A quantum dot of 17 unit cubes in three layers

Layer 1:
· A · ·
B C · ·
D E F ·
G H I J

Layer 2:
· · · ·
K L · ·
M N O ·
· · · ·

Layer 3:
· · · ·
· P · ·
· Q · ·
· · · ·

Layers are stacked along z, with x to the right and y up the page. Bound the lowest eigenvalue λ of the continuum −∇² in the union of A to Q, with ψ = 0 on its surface. How much does λ rise when one cube is removed?

Bounds, including those on each rise, are rounded outwards (lower ones down, upper ones up). Gaps and rises come from the printed bounds.

Enlarging the dot lowers λ, so the enclosing 4×4×3 box gives λ ≥ π²(1/16 + 1/16 + 1/9) ≥ 2.330. The ball of the same volume 17, with a radius just under 1.5951, lies lower too (Faber–Krahn), so λ ≥ π²/1.5951² ≥ 3.879. Along a wall-to-wall chord of length ℓ, the kinetic energy is at least π²/ℓ² per unit probability. Summed over the axis-parallel chords through a point, 1/ℓ² is 1/16 + 1/9 + 1/9 = 41/144 in E; 1/16 + 1/9 + 1/4 = 61/144 in C; 1/9 + 1/9 + 1/4 = 17/36 in D and N; 1/9 + 1/4 + 1/4 = 11/18 in B, F, L and M; 1/4 + 1/4 + 1/4 = 3/4 in K; 1/16 + 1/16 + 1 = 9/8 in H; and no less in A, G, I, J, O, P and Q. So λ ≥ 41π²/144 ≥ 2.810.

A plane section, which costs at least its own lowest level (certified separately), can replace two of the chords. Each cube then pays for its section and for the chord normal to it.

normal | sections and their lower bounds | a cheapest cube | λ ≥
x | ACEHLNPQ 3.39; BDGKM 4.69; FIO 9.58; J 19.73 | H: 3.39 + π²/16 | 4.00
y | DEFMNOQ 3.26; BCKLP 4.69; GHIJ 10.48; A 19.73 | E: 3.26 + π²/16 | 3.87
z | ABCDEFGHIJ 2.66; KLMNO 4.69; PQ 12.33 | C: 2.66 + π²/9 | 3.75

The inscribed 2×2×2 box BCDEKLMN gives λ ≤ 3π²/4 ≤ 7.403. A better trial state mixes the normalized ground states of four boxes, each extended by zero: u₁ on BCDEKLMN (2×2×2, level 7.403), u₂ on CELNPQ (1×2×3, level 13.44), u₃ on DEFGHI (3×2×1, level 13.44) and u₄ on DEFMNO (3×1×2, level 13.44). Where they overlap, (∫uᵢuⱼ, ∫∇uᵢ·∇uⱼ) is (0.486, 2.94) for u₁u₂ and u₁u₄; (0.154, 0.170) for u₁u₃; (0.0816, −0.0223) for u₂u₃; (0.348, 1.63) for u₂u₄; (0.360, 2.18) for u₃u₄. These are rounded to the safe side, and ψ = 10u₁ + u₂ + 2u₃ + u₄ has ∫ψ² ≥ 134.0624 and ∫|∇ψ|² ≤ 957.2308, so λ ≤ 7.141.

Hersch's method gives each shared face its own number p, and adds p∫ψ² over that face to the energy on one side and −p∫ψ² on the other, which changes nothing in total. Each cube then separates into intervals with these Robin coefficients at their ends (∞ at walls), and λ is at least the lowest cube's level. The table gives each interval's two coefficients and its ground state, with rounded constants and coordinates measured within the cube, and adds up the exact levels, each rounded down.

cube | x ends: ground state | y | z | level ≥
A | (∞, ∞): sin(πx) | (−3.6, ∞): sinh(3.59(1−y)) | (∞, ∞): sin(πz) | 9.86 − 12.93 + 9.86 = 6.79
B | (∞, −0.3): sin(1.35x) | (−0.1, ∞): sin(1.50(1−y)) | (∞, −0.2): sin(1.43z) | 1.82 + 2.26 + 2.05 = 6.13
C | (0.3, ∞): sin(1.74(1−x)) | (−0.5, 3.6): sin(0.791(1−y) + 0.22) | (∞, 0): sin(πz/2) | 3.03 + 0.62 + 2.46 = 6.11
D | (∞, −0.2): sin(1.43x) | (2.4, 0.1): sin(1.19y + 0.46) | (∞, 0.1): sin(1.63z) | 2.05 + 1.42 + 2.66 = 6.13
E | (0.2, 1.7): cos(1.15x − 0.17) | (2.2, 0.5): sin(1.37y + 0.56) | (∞, 0.3): sin(1.74z) | 1.31 + 1.86 + 3.03 = 6.20
F | (−1.7, ∞): sinh(1.55(1−x)) | (2, ∞): sin(2.29(1−y)) | (∞, 0.5): sin(1.84z) | −2.42 + 5.23 + 3.37 = 6.18
G | (∞, −0.3): sin(1.35x) | (∞, −2.4): sinh(2.36y) | (∞, ∞): sin(πz) | 1.82 − 5.56 + 9.86 = 6.12
H | (0.3, 0.8): cos(0.981x − 0.30) | (∞, −2.2): sinh(2.14y) | (∞, ∞): sin(πz) | 0.96 − 4.58 + 9.86 = 6.24
I | (−0.8, 3.6): sinh(0.204(1−x) + 0.057) | (∞, −2): sinh(1.92y) | (∞, ∞): sin(πz) | −0.05 − 3.67 + 9.86 = 6.14
J | (−3.6, ∞): sinh(3.59(1−x)) | (∞, ∞): sin(πy) | (∞, ∞): sin(πz) | −12.93 + 9.86 + 9.86 = 6.79
K | (∞, −0.6): sin(1.05x) | (−0.1, ∞): sin(1.50(1−y)) | (0.2, ∞): sin(1.69(1−z)) | 1.10 + 2.26 + 2.85 = 6.21
L | (0.6, ∞): sin(1.88(1−x)) | (−0.5, ∞): sin(1.17(1−y)) | (0, 2.4): cos(1.13z) | 3.53 + 1.35 + 1.27 = 6.15
M | (∞, −0.5): sin(1.17x) | (∞, 0.1): sin(1.63y) | (−0.1, ∞): sin(1.50(1−z)) | 1.35 + 2.66 + 2.26 = 6.27
N | (0.5, 2.3): sin(1.38(1−x) + 0.54) | (∞, 0.5): sin(1.84y) | (−0.3, 2.6): sin(0.916(1−z) + 0.34) | 1.90 + 3.37 + 0.83 = 6.10
O | (−2.3, ∞): sinh(2.25(1−x)) | (∞, ∞): sin(πy) | (−0.5, ∞): sin(1.17(1−z)) | −5.06 + 9.86 + 1.35 = 6.15
P | (∞, ∞): sin(πx) | (−0.2, ∞): sin(1.43(1−y)) | (−2.4, ∞): sinh(2.36(1−z)) | 9.86 + 2.05 − 5.56 = 6.35
Q | (∞, ∞): sin(πx) | (∞, 0.2): sin(1.69y) | (−2.6, ∞): sinh(2.57(1−z)) | 9.86 + 2.85 − 6.61 = 6.10

Hence λ ≥ 6.10, set by N and Q, which beats the planes' 4.00. Subdividing tightens this. Each row below uses the optimal p on its grid for the lower bound, and Rayleigh–Ritz with piecewise triquadratic functions for the upper one. Graded parts grow as 1:3:5 from both ends.

parts per side | numbers p | functions | lower | upper | gap/upper | time
1 | 25 | 53 | 6.17 | 6.75 | 8.6% | 10 ms
2 equal | 304 | 715 | 6.33 | 6.64 | 4.7% | 50 ms
4 equal | 2848 | 7127 | 6.46 | 6.61 | 2.3% | 0.6 s
4 graded | 2848 | 7127 | 6.500 | 6.601 | 1.5% | 0.6 s
6 graded | 10080 | 25763 | 6.543 | 6.595 | 0.79% | 6.5 s

Removing a cube can only raise λ. The same method encloses the new level, here for seven of the cubes, favouring the well-occupied ones, beside the (uncertified) probability that each held before. Rises are measured from [6.543, 6.595].

removed | probability | lower | upper | rise
B | 8.4% | 8.14 | 8.44 | 23% to 29%
D | 11% | 8.57 | 8.89 | 29% to 36%
E | 17% | 9.43 | 9.76 | 42% to 50%
H | 0.7% | 6.721 | 6.805 | 1.9% to 4.1%
L | 13% | 8.89 | 9.15 | 34% to 40%
M | 10% | 8.71 | 9.03 | 32% to 39%
N | 17% | 9.79 | 10.05 | 48% to 54%